CH⁶⁺ at a bond length of 0.6, 5dσ state: a lower bound for an excited state, by cutting at its nodes

An electron moves around two fixed nuclei on the z axis: A, of charge 6, at z = −0.3, and B, of charge 1, at z = 0.3. Its distances are a from A and b from B. In atomic units, without the constant Coulomb energy between A and B,
  H = −∇²/2 + V, with V = −6/a − 1/b.
Use the prolate spheroidal coordinates λ = 5(a + b)/3 and μ = 5(a − b)/3, and let p = λ² − μ², so that λ ≥ 1, −1 ≤ μ ≤ 1 and V = 50μ/(3p) − 70λ/(3p). The eigenfunctions with angular momentum 0 about the axis can be taken to be a function of λ times a function of μ. E is the energy of the one with two nodes in λ and two nodes in μ, named here by its united-atom limit. Numerically, E ≈ −0.999994 (computed). The task is to prove E ≥ −1.004 without a basis set.

On functions of λ and μ, 0.18p(H + 1.004) acts as the sum of
  L = −(λ² − 1)∂²/∂λ² − 2λ∂/∂λ + 0.18072λ² − 4.2λ and
  M = −(1 − μ²)∂²/∂μ² + 2μ∂/∂μ + 3μ − 0.18072μ².
Let F be L's eigenvalue with two nodes, and G be M's with two nodes. If −1.004 is replaced by a higher energy, F + G falls, because p > 0, and it vanishes at E. So the claim is that F + G ≥ 0. Numerically F ≈ −6.0843 and G ≈ 6.1282, so the two lower bounds can afford to lose 0.0439 between them.

To bound an eigenvalue with n nodes, cut the range at any n points. Vanishing there is n conditions, so by the min–max principle the eigenvalue is at least the lowest of the pieces' own lowest eigenvalues, for functions that vanish at the cuts. Nothing is lost if the cuts are at the true nodes. By Barta's inequality, a piece's lowest eigenvalue is at least the infimum of w = Lφ/φ, or Mφ/φ, for any smooth φ that is positive inside it. Take φ to be exp(−S) times a factor that vanishes at the cuts, with separate coefficients in S on each piece. Each round works on one variable, and first tries moving its cuts, if any are free to move. If there are none, or that wins back too little of the loss, it adds a term instead. The terms to try are drawn at random from a short list, with some constants sized from the computed mean of λ on its outermost piece. They are judged by the total over the pieces, since moving the cuts can share out a gain. Optimized values are only computed. The losses come from the printed numbers, as does the final percentage, which is rounded up.

A hydrogen-like 5d orbital with this energy has its radial nodes at r ≈ 1.54 and 3.40. At that distance from the axis in the midplane, λ = √(1 + 100r²/9), so first cut at λ = 5.2 and 11.4.
On 1 ≤ λ ≤ 5.2, with φ = (5.2 − λ) exp(−αλ),
  w = −α²(λ² − 1) + (2α − 4.2)λ + 0.18072λ² − 2α(λ² − 1)/(5.2 − λ) + 2λ/(5.2 − λ).
The best choice is α ≈ −0.110, for which inf w ≈ −8.22.
On 5.2 ≤ λ ≤ 11.4, with φ = (11.4 − λ)(λ − 5.2) exp(−αλ),
  w = −α²(λ² − 1) + (2α − 4.2)λ + 0.18072λ² − (2 + 33.2λ − 6λ²)/((11.4 − λ)(λ − 5.2)) + 2α(16.6 − 2λ)(λ² − 1)/((11.4 − λ)(λ − 5.2)).
The best choice is α ≈ 0.179, for which inf w ≈ −7.54.
On λ ≥ 11.4, with φ = (λ − 11.4) exp(−αλ),
  w = −α²(λ² − 1) + (2α − 4.2)λ + 0.18072λ² + 2α(λ² − 1)/(λ − 11.4) − 2λ/(λ − 11.4).
The best choice is α ≈ 0.231, for which inf w ≈ −9.01.

First cut μ at the nodes of the united atom's spherical harmonic, μ = −0.58 and 0.58. With only μ in S, some piece has no bound (computed), so include μ² too.
On −1 ≤ μ ≤ −0.58, with φ = (−0.58 − μ) exp(−αμ − βμ²),
  w = 2β(1 − μ²) + (3 − 2α)μ − (4β + 0.18072)μ² − 2α(1 − μ²)/(−0.58 − μ) − 2μ/(−0.58 − μ) − 4βμ(1 − μ²)/(−0.58 − μ) − (1 − μ²)(α + 2βμ)².
The best choice is α ≈ 0.949 and β ≈ 0.076, for which inf w ≈ 3.18.
On −0.58 ≤ μ ≤ 0.58, with φ = (0.58 + μ)(0.58 − μ) exp(−αμ − βμ²),
  w = 2β(1 − μ²) + (3 − 2α)μ − (4β + 0.18072)μ² − (6μ² − 2)/((0.58 + μ)(0.58 − μ)) − 4αμ(1 − μ²)/((0.58 + μ)(0.58 − μ)) − 8βμ²(1 − μ²)/((0.58 + μ)(0.58 − μ)) − (1 − μ²)(α + 2βμ)².
The best choice is α ≈ 0.143 and β ≈ −0.134, for which inf w ≈ 5.59.
On 0.58 ≤ μ ≤ 1, with φ = (μ − 0.58) exp(−αμ − βμ²),
  w = 2β(1 − μ²) + (3 − 2α)μ − (4β + 0.18072)μ² + 2α(1 − μ²)/(μ − 0.58) + 2μ/(μ − 0.58) + 4βμ(1 − μ²)/(μ − 0.58) − (1 − μ²)(α + 2βμ)².
The best choice is α ≈ −1.195 and β ≈ 0.3462, for which inf w ≈ 8.59.

Round 1. The bounds lose 2.9 on F and 2.9 on G, so work on G. The lowest piece is −1 ≤ μ ≤ −0.58. A piece's level rises as it shrinks, so adjust the cuts numerically, towards equal bounds. Rounded, the new cuts are at μ = −0.70845 and 0.36879, and inf w on the pieces is 6.1156, 6.1155 and 6.1156.

Round 2. The bounds lose 2.9 on F and 0.013 on G, so work on F. The lowest piece is λ ≥ 11.4. A piece's level rises as it shrinks, so adjust the cuts numerically, towards equal bounds. Rounded, the new cuts are at λ = 5.2 and 11.6, and inf w on the pieces is −8.22, −8.20 and −8.39.

Round 3. The bounds lose 2.3 on F and 0.013 on G, so work on F. An attempt to move the cuts gains little. The piece whose bound is furthest below its own computed level is λ ≥ 11.6, where the best S is about 0.23λ, for which w is 173.7, 4.9, −8.0, 0.6 and 66.7 at λ = 11.8, 13.3, 16.3, 23.7 and 38.3. Try another term in S:
  term | inf w on each piece
  1/(1 + λ) | −6.55, −6.61, −4.41
  ln(1 + λ) | −6.58, −6.45, −5.19
  λ³ | −7.46, −7.23, −8.39
  λ² | −7.18, −7.00, −8.39
  ln(20 + λ) | −7.08, −6.83, −6.84
On the unbounded piece, λ² or λ³ would send w to −∞, so neither is ever used there, and the last entry in such a row is just the old bound.
Keep 1/(1 + λ), which has the highest total, so that S = αλ + β/(1 + λ).

Round 4. The bounds lose 0.53 on F and 0.013 on G, so work on F. The lowest piece is 5.2 ≤ λ ≤ 11.6. A piece's level rises as it shrinks, so adjust the cuts numerically, towards equal bounds. Rounded, the new cuts are at λ = 4.98 and 11.12, and inf w on the pieces is −6.246, −6.244 and −6.225.

Round 5. The bounds lose 0.16 on F and 0.013 on G, so work on F. An attempt to move the cuts gains little. The piece whose bound is furthest below its own computed level is 4.98 ≤ λ ≤ 11.12, where the best S is about 0.2967λ + 8.95/(1 + λ), for which w is −5.45, −5.92, −6.24, −5.72 and −0.22 at λ = 5.3, 6.6, 8.1, 9.4 and 10.6. Try another term in S:
  term | inf w on each piece
  ln(1 + λ) | −6.186, −5.959, −5.986
  1/λ | −6.224, −5.984, −6.023
  ln(λ) | −6.164, −5.957, −5.986
Keep ln(λ), which has the highest total, so that S = αλ + β/(1 + λ) + γ ln(λ).

Round 6. The bounds lose 0.080 on F and 0.013 on G, so work on F. The lowest piece is 1 ≤ λ ≤ 4.98. A piece's level rises as it shrinks, so adjust the cuts numerically, towards equal bounds. Rounded, the new cuts are at λ = 4.935 and 11.084, and inf w on the pieces is −6.1116, −6.1116 and −6.1107.

Round 7. The bounds lose 0.027 on F and 0.013 on G, so work on F. An attempt to move the cuts gains little. The piece whose bound is furthest below its own computed level is 1 ≤ λ ≤ 4.935, where the best S is about 0.7777λ − 6.888/(1 + λ) − 3.8 ln(λ), for which w is −6.046, −6.084, −6.112, −6.104 and −5.622 at λ = 1.2, 2.1, 3, 3.8 and 4.6. Try another term in S:
  term | inf w on each piece
  λ² | −6.0840, −6.1105, −6.1107
  1/λ | −6.0859, −6.1104, −6.0884
  ln(20 + λ) | −6.0847, −6.1104, −6.1009
  λ³ | −6.0816, −6.1105, −6.1107
  ln(1 + λ) | −6.0862, −6.1104, −6.0890
Keep 1/λ, which has the highest total, so that S = αλ + β/(1 + λ) + γ ln(λ) + δ/λ.

Round 8. The bounds lose 0.026 on F and 0.013 on G, so work on F. The lowest piece is 4.935 ≤ λ ≤ 11.084. A piece's level rises as it shrinks, so adjust the cuts numerically, towards equal bounds. Rounded, the new cuts are at λ = 4.938 and 11.0836, and inf w on the pieces is −6.0899, −6.0897 and −6.0898.

The bounds are now about −6.0899 and 6.1155, whose sum is safely positive. So it is enough to prove F ≥ −6.1 and G ≥ 6.1. On each piece, try subsets of the terms, and keep the fewest that leave room for rounding. Round their coefficients one at a time, optimizing the rest again. With these rounded coefficients, each piece's inequality is one for a polynomial on an interval, and is proved by Bernstein subdivision:
  1 ≤ λ ≤ 4.938: φ = (4.938 − λ) exp(−S) with S = 0.692λ − 3.78/(1 + λ) − 3 ln(λ) − 0.08/λ gives w ≥ −6.1
  4.938 ≤ λ ≤ 11.0836: φ = (11.0836 − λ)(λ − 4.938) exp(−S) with S = 0.4234λ − 1.91 ln(λ) − 0.3/λ gives w ≥ −6.1
  λ ≥ 11.0836: φ = (λ − 11.0836) exp(−S) with S = 0.4251λ − 51.42/(1 + λ) − 3.08 ln(λ) + 50/λ gives w ≥ −6.1
  −1 ≤ μ ≤ −0.70845: φ = (−0.70845 − μ) exp(−S) with S = 1.82μ + 0.3μ² gives w ≥ 6.1
  −0.70845 ≤ μ ≤ 0.36879: φ = (0.70845 + μ)(0.36879 − μ) exp(−S) with S = 0.5μ gives w ≥ 6.1
  0.36879 ≤ μ ≤ 1: φ = (μ − 0.36879) exp(−S) with S = −0.46μ + 0.2μ² gives w ≥ 6.1
Hence F + G ≥ 0, and E ≥ −1.004, which is within 0.41% of the computed E.